Jaynes–Cummings–Hubbard model on the ABAB chain at filling 2

Each site of the infinite ABAB chain (sites of two types alternate) holds any number of photons a, and one two-level atom with lowering operator σ, so that n = a†a + σ†σ counts excitations. An A site (1/2 of all) has 2 neighbours, and a B site has 2 neighbours.
H = −Σ_⟨ij⟩ K_ij + Σ u_i, with K_ij = a_i†a_j + h.c. and u = −60(a†σ + σ†a), to which B sites add 8n.
Bound e, the lowest energy per site at mean density ⟨n⟩ = 2.

Bounds and percentage ranges are rounded outwards (lower ends down, upper ends up), and the tail's coefficients down. Gaps and other percentages come from the printed numbers.

Anderson's bound writes H as a sum of overlapping cluster Hamiltonians h, each at least its lowest level. A chemical potential handles the density: replacing u by v = u + 19n shifts e by 38. Each h conserves N = Σ n, so small N can be diagonalized (levels at or near the minimum are rounded down, to certified floors). For the tail of large N, h is bounded by a sum of one-site floors, since ±K_ij ≤ n_i + n_j, and a tangent to the lower polariton, −60√n, gives u ≥ −247/4 − (3600/247)n before the shift on B.
A bond, from A to B, has h = −K₁₂ + ½v₁ + ½v₂. For N = 0…7 the lowest levels are 0, −20.565, −37.087, −40.473, −41.5863, −41.57, −40.649, −39.022, and none is below −36.838 from there to N = 16. For whole n the floor is (599/494)n − 30.875 ≥ 1.2n − 30.875 on A and 5.2125n − 30.875 ≥ 1.2n − 30.875 on B, so h ≥ 1.2N − 61.75, which is at least −41.35 from N = 17 on. So e ≥ −38 − 41.5863 ≥ −79.587.

For the star of bonds around a B site, let h be u + 20.07n at the centre, plus the mean of u + 20.07n − 2K over its 2 neighbours. For N = 0…9 the lowest levels are 0, −31.979, −52.027, −71.973, −75.043, −77.568, −78.3384, −78.3375, −77.62, −76.302, and none is below −74.487 from there to N = 26. For whole n the floor is 11.495n − 61.75 ≥ 1.7n − 61.75 on the centre and 1.7475n − 30.875 ≥ 1.7n − 30.875 on each of 2 tips, so h ≥ 1.7N − 123.5, which is at least −77.6 from N = 27 on. The stars add up to H with u replaced by u + 20.07n, so e ≥ −40.14 + 1/2 × (−78.3384) ≥ −79.310.

Trial states bound e from above. The best Gutzwiller product of one-site states that was found has probabilities P(0), P(1), … ≈ <0.001, 0.024, 0.441, 0.447, 0.083, 0.005, <0.001, … with |⟨a⟩| = 1.23 and |⟨σ⟩| = 0.38 on A, and 0.002, 0.633, 0.335, 0.029, 0.001, <0.001, … with |⟨a⟩| = 0.75 and |⟨σ⟩| = 0.30 on B. From its unrounded amplitudes, on-site energy −77.1871 and hopping −1.8315 give e ≤ −79.018. Products of clusters of 2 sites, holding 1/2 of the bonds, give −79.082. Matrix-product states of bond dimension 2, 4, 8 and 12 give −79.164, −79.195, −79.196 and −79.196.

In the table, a cluster's bonds first have equal weights within a class, each with its share of its ends. Then each u, n and bond gets its own weight. The chemical potential is optimized for every entry. Sectors up to the listed N are certified one by one, on symmetric states, which hold the lowest level by Perron–Frobenius. Gaps from the reweighted bounds to −79.196 are relative to T = 1.95, the size of the hopping energy in the matrix-product state.
clusters | sites | N ≤ | states in the largest sector | e ≥ (equal) | e ≥ (reweighted) | gap | seconds
bonds | 2 | 18 | 72 | −79.587 | −79.587 | 20% | 0.1
stars | 3, 3 | 32 | 2081 | −79.350 | −79.310 | 5.8% | 3

Once averaged over the lattice's symmetries, a state has the same ⟨n⟩, ⟨u⟩ and ⟨K⟩ throughout each class, and reweighting exploits that. The optimum of the equally weighted stars has these uncertified averages:
part | averages | its best share of the class's u or K
α: 1 A site of degree 2 | ⟨n⟩ = 2.49, ⟨u⟩ = −93.94 | <0.01
β: 2 B sites of degree 1 | ⟨n⟩ = 1.27, ⟨u⟩ = −56.47 | <0.01
2 bonds α–β | ⟨K⟩ = 1.79 | <0.01
γ: 1 B site of degree 2 | ⟨n⟩ = 1.48, ⟨u⟩ = −59.74 | 1.00
δ: 2 A sites of degree 1 | ⟨n⟩ = 2.76, ⟨u⟩ = −99.08 | 1.00
2 bonds γ–δ | ⟨K⟩ = 2.30 | 1.00
After reweighting, and leaving out any cluster whose bonds get almost no weight, ⟨u⟩ = −95.83 on A sites, ⟨u⟩ = −58.67 on B sites and ⟨K⟩ = 2.06 on bonds. Leaving the weights of n, of u or of the bonds unoptimized gives −79.331, −79.330 or −79.331. With all weights free, also making equivalent sites agree on every P(n) up to n = 5 gives −79.309. Thus −79.309 ≤ e ≤ −79.196, and the Gutzwiller bound is too high by 9.1% to 15% of T.

With the hopping scaled by s, using reweighted bonds:
s | e ≥ | Gutzwiller e ≤
1/4 | −78.146 | −77.965
1/2 | −78.552 | −78.205
3/4 | −79.046 | −78.582
5/4 | −80.158 | −79.495
3/2 | −80.752 | −80.004
2 | −81.993 | −81.097
As e is concave in s, the true hopping energy at s = 1 is at least (−81.993 + 79.196)/1 = −2.797 and at most (−79.196 + 78.146)/0.75 = −1.4.